A four-state model of the π population of C3 in the heptatrienyl radical, bounded by hand

The heptatrienyl radical, C₇H₉, is the planar all-trans zigzag CH₂–CH–CH–CH–CH–CH–CH₂, numbered 1 to 7 in that order. Its chain bonds lie in the yz plane at ±30° to +y, with the even atoms towards +z, and all its angles are 120°. Its bonds, and their symmetric copies, are C1–C2 = 1.36, C2–C3 = 1.43, C3–C4 = 1.40 and C–H = 1.09 Å. Take the Coulomb Hamiltonian Ĥ of 7 π electrons (44 more are frozen) in 7 orbitals: π₁² π₂² π₃² π₄¹ of Hartree–Fock (ROHF) in cc-pVDZ, and the 3 virtual π combinations closest to the STO-3G space. A is the π population of C3, the number of electrons in its atomic orbital, averaged over its C₂v images. Atomic orbitals are the valence STO-3G functions, projected on the active orbitals and Löwdin-orthogonalized.

Keep only the ROHF determinant Φ and the normalized parts π₃ → π₅ of ĤΦ, π₂ → π₄ of AΦ and π₁ → π₇ of ĤΦ. In that order, rounding defines a finite model. With rows separated by semicolons, the energy above Φ's, in 0.01 Eh, is
H = [0, 6, 0, 6; 6, 39, 6, −7; 0, 6, 25, −3; 6, −7, −3, 70],
and A = 0.9913 + 0.01B, with
B = [0, 0, 15, 0; 0, 0, 0, 0; 15, 0, 31, 0; 0, 0, 0, 0].
Enclose ⟨B⟩ in the lowest eigenvector ψ of H, whose eigenvalue is E₀. Bounds are rounded outwards.

The bounds on s² and 2sΔ, and the second proof's energy U, are rounded up before they are used. Widths and the percentage come from the printed numbers.

Without its first row and column, H has Gershgorin discs that start at 39 − 6 − 7 = 26, 25 − 6 − 3 = 16 and 70 − 7 − 3 = 60. By interlacing, its second eigenvalue is at least β = 16. The discs of B give −15 ≤ B ≤ 46. A trial vector with mean energy U and variance σ² is within an angle of ψ whose sine s obeys s² ≤ σ²/(σ² + (β − U)²). If B has mean b and variance Δ² in it, splitting ψ along and across it gives b − 2sΔ − s²(b + 15) ≤ ⟨B⟩ ≤ b + 2sΔ + s²(46 − b).

Φ itself has U = b = 0, σ² = 6² + 6² = 72 and Δ² = 15² = 225. So s² ≤ 72/(72 + 16²) ≈ 0.220, 2sΔ ≤ 14.1, and ⟨B⟩ lies in [−18, 25].

First-order perturbation theory gives (1, −6/39, 0/25, −6/70), and 20 times that rounds to v = (20, −3, 0, −2). Then v·v = 413, Hv = (−30, 17, −12, 1) and Bv = (0, 0, 300, 0), so U = −653/413 ≈ −1.581114, σ² = 1334/413 − U² ≈ 0.73010, b = 0/413 ≈ 0.000 and Δ² = 90000/413 − b² ≈ 217.9. So s² ≤ 0.73010/(0.73010 + 17.581²) ≈ 0.00236, 2sΔ ≤ 1.44, and ⟨B⟩ lies in [−1.5, 1.6].

Correcting each entry but the first by its residual over H_ii − U gives (20, −3 − 12.3/40.6, 12/26.6, −2 + 2.2/71.6), and 5 times that rounds to v = (100, −17, 2, −10). Then v·v = 10393, Hv = (−162, 19, −22, 13) and Bv = (30, 0, 1562, 0), so U = −16697/10393 ≈ −1.6065621, σ² = 27258/10393 − U² ≈ 0.041685, b = 6124/10393 ≈ 0.589 and Δ² = 2440744/10393 − b² ≈ 234.5. So s² ≤ 0.041685/(0.041685 + 17.607²) ≈ 0.000135, 2sΔ ≤ 0.356, and ⟨B⟩ lies in [0.23, 0.96].

A second proof needs no gap. If H + λB − L is positive, its mean in ψ gives λ⟨B⟩ ≥ L − E₀ ≥ L − U, with U = −1.6065 from the last v. Each L is just under the lowest eigenvalue of H + λB, found numerically, at the best of 12 round λ of each sign. For λ = 0.01 and L = −1.601 that matrix is [1.601, 6, 0.15, 6; 6, 40.601, 6, −7; 0.15, 6, 26.911, −3; 6, −7, −3, 71.601]. Eliminating from the last row up, exactly but shown rounded, leaves [1.09821, 6.58658, 0.40139; 6.58658, 39.91665, 5.70671; 0.40139, 5.70671, 26.7853], then [1.0922, 6.50107; 6.50107, 38.70082], and finally 1.0922 − 6.50107²/38.70082 ≈ 0.0001. All pivots are positive, so ⟨B⟩ ≥ (−1.601 + 1.6065)/0.01 = 0.55.

For λ = −0.01 and L = −1.6169 that matrix is [1.6169, 6, −0.15, 6; 6, 40.6169, 6, −7; −0.15, 6, 26.3069, −3; 6, −7, −3, 71.6169]. Eliminating from the last row up, exactly but shown rounded, leaves [1.11423, 6.58645, 0.10134; 6.58645, 39.9327, 5.70677; 0.10134, 5.70677, 26.18123], then [1.11383, 6.56437; 6.56437, 38.68879], and finally 1.11383 − 6.56437²/38.68879 ≈ 5×10⁻⁵. All pivots are positive, so ⟨B⟩ ≤ (−1.6169 + 1.6065)/(−0.01) = 1.04.

The second proof's interval is 1.5 times narrower than the first proof's best. Together they put ⟨B⟩ in [0.55, 0.96], and this model's ⟨A⟩ in [0.9968, 1.0009]. Diagonalization (uncertified) gives E₀ = −1.6079, a second eigenvalue of 22.9 against β = 16, and ⟨B⟩ = 0.798, of whose size the width is 51%. With all ²A₂ states of these orbitals, ⟨A⟩ would be 0.994; the bounds cover neither the truncation nor the rounding.